Lowest level of a polyomino of 18 squares with free, repulsive and attractive walls

· · · A · · ·
· · · B C D ·
· · E F G H ·
I J K L M N O
P · Q R · · ·

In the union of these 18 unit squares, a particle has the energy ∫|∇ψ|² + ∮αψ², so that ∂ψ/∂n + αψ = 0 on the boundary. Here α = −2 along the top of IJ; α = 5 along the left of AB; and α = 0 (free, or Neumann) on every other wall. Bound the lowest eigenvalue λ, in the continuum, and decide its sign. Where is the coarse lower bound's slack?

Bounds are rounded outwards (lower ones down, upper ones up). Gaps come from the printed numbers.

A constant ψ gives λ ≤ (5×2 − 2×2)/18 = 1/3. Along a straight run of squares, the energy per unit probability is at least the lowest level of an interval with the same length and end coefficients.

direction | runs | length | α at the ends | level ≥
along x | A | 1 | 0, 5 | 1.726
along x | BCD | 3 | 0, 5 | 0.241
along x | EFGH | 4 | 0, 0 | 0
along x | IJKLMNO | 7 | 0, 0 | 0
along x | P | 1 | 0, 0 | 0
along x | QR | 2 | 0, 0 | 0
along y | ABFLR | 5 | 0, 0 | 0
along y | CGM, DHN, EKQ | 3 | 0, 0 | 0
along y | IP | 2 | −2, 0 | −4.006
along y | J | 1 | −2, 0 | −4.266
along y | O | 1 | 0, 0 | 0

No square's two runs are cheaper than J's, so slicing gives λ ≥ −4.266.

From above, try a piecewise bilinear ψ with these corner values:

 ·  ·  ·  0  0  ·  ·  ·
 ·  ·  ·  0  0  0  0  ·
 ·  ·  0  0  0  0  0  ·
16 12  2  0  0  0  0  0
 2  2  1  0  0  0  0  0
 1  1  0  0  0  ·  ·  ·

Summed over A to R, ∫|∇ψ|² = (0 + 0 + 0 + 0 + 16 + 0 + 0 + 0 + 904 + 444 + 16 + 0 + 0 + 0 + 0 + 6 + 4 + 0)/6 = 695/3 and ∫ψ² = (0 + 0 + 0 + 0 + 16 + 0 + 0 + 0 + 2752 + 852 + 28 + 0 + 0 + 0 + 0 + 84 + 4 + 0)/36 = 934/9. The integral of ψ² is 764/3 where α = −2 and 0 where α = 5. So λ ≤ −2499/934 ≤ −2.675.

Hersch's method gives each shared edge its own number p, and adds p∫ψ² over that edge to the energy on one side and −p∫ψ² on the other, which changes nothing in total. Each square then separates into intervals with these Robin coefficients at their ends (α at walls), and λ is at least the lowest square's level. The table gives each interval's two coefficients and its ground state, with rounded constants and coordinates measured within the square, and adds up the exact levels, each rounded down.

square | x ends: ground state | y ends: ground state | level ≥
A | (5, 0): cos(1.31(1−x)) | (−2.27, 0): cosh(2.31(1−y)) | 1.726 − 5.359 = −3.633
B | (5, 1.83): sin(1.95x + 0.37) | (−2.72, 2.27): cosh(2.72(1−y) + 1.2) | 3.809 − 7.410 = −3.601
C | (−1.83, 1.73): cosh(1.83(1−x) + 1.8) | (−0.26, 0): cosh(0.533(1−y)) | −3.359 − 0.285 = −3.644
D | (−1.73, 0): cosh(1.82(1−x)) | (−0.27, 0): cosh(0.544(1−y)) | −3.323 − 0.297 = −3.620
E | (0, 2.28): cos(1.12x) | (−2.15, 0): cosh(2.20(1−y)) | 1.244 − 4.854 = −3.610
F | (−2.28, 1.82): cosh(2.29(1−x) + 1.1) | (0.16, 2.72): sin(1.26(1−y) + 0.43) | −5.223 + 1.593 = −3.630
G | (−1.82, 1.85): sinh(1.82(1−x) + 2.4) | (−0.44, 0.26): cosh(0.559(1−y) + 0.50) | −3.310 − 0.313 = −3.623
H | (−1.85, 0): cosh(1.93(1−x)) | (−0.15, 0.27): cos(0.276y + 0.50) | −3.724 + 0.076 = −3.648
I | (0, 0.42): cos(0.606x) | (1.82, −2): cosh(2.00y + 1.5) | 0.367 − 4.014 = −3.647
J | (−0.42, 2.59): sin(0.785(1−x) + 0.29) | (0, −2): cosh(2.07y) | 0.616 − 4.266 = −3.650
K | (−2.59, 1.82): cosh(2.60(1−x) + 0.87) | (2.12, 2.15): cos(1.76y − 0.88) | −6.735 + 3.103 = −3.632
L | (−1.82, 2): sinh(1.82(1−x) + 1.5) | (−0.18, −0.16): cosh(0.592(1−y) − 0.28) | −3.296 − 0.350 = −3.646
M | (−2, 1.94): cosh(2.00(1−x) + 2.1) | (0, 0.44): cos(0.618y) | −4.005 + 0.382 = −3.623
N | (−1.94, 1.82): cosh(1.94(1−x) + 1.7) | (0, 0.15): cos(0.378y) | −3.774 + 0.142 = −3.632
O | (−1.82, 0): cosh(1.90(1−x)) | (0, 0): 1 | −3.621
P | (0, 0): 1 | (0, −1.82): cosh(1.90y) | −3.621
Q | (0, 1.87): cos(1.06x) | (0, −2.12): cosh(2.18y) | 1.116 − 4.733 = −3.617
R | (−1.87, 0): cosh(1.95(1−x)) | (0, 0.18): cos(0.412y) | −3.794 + 0.169 = −3.625

Hence λ ≥ −3.650, set by J. Subdividing tightens this. Each row below uses the optimal p on its grid for the lower bound, and Rayleigh–Ritz with piecewise biquadratic functions for the upper one. The best trial state's kinetic energy is 4.10. Graded parts grow as 1:3:5:… from both ends.

parts per side | numbers p | functions | lower | upper | gap/kinetic energy | time
1 | 23 | 99 | −3.647 | −3.528 | 2.9% | 8 ms
2 equal | 118 | 341 | −3.630 | −3.591 | 0.95% | 10 ms
4 graded | 524 | 1257 | −3.6113 | −3.6016 | 0.24% | 60 ms
8 graded | 2200 | 4817 | −3.6061 | −3.6036 | 0.061% | 0.3 s
16 graded | 9008 | 18849 | −3.60455 | −3.60394 | 0.015% | 0.9 s

The attraction pulls λ below zero, which the bilinear trial state is the first to prove.

With undivided squares, the best p makes all 18 levels equal, and their Lagrange multipliers act as probabilities. On the best trial state the 18 inequalities have a total slack of −3.60394 − (−3.647) ≈ 0.043. The shares, uncertified, are:

square | multiplier | trial probability | slack
I | 69.1% | 71.0% | 7.7%
J | 27.9% | 26.1% | 46.0%
P | 1.6% | 1.8% | 0.2%
K | 1.1% | 0.8% | 28.3%
E | 0.1% | 0.2% | 16.2%
Q | 0.2% | 0.1% | 1.4%
the other twelve together | <0.1% | <0.1% | 0.2%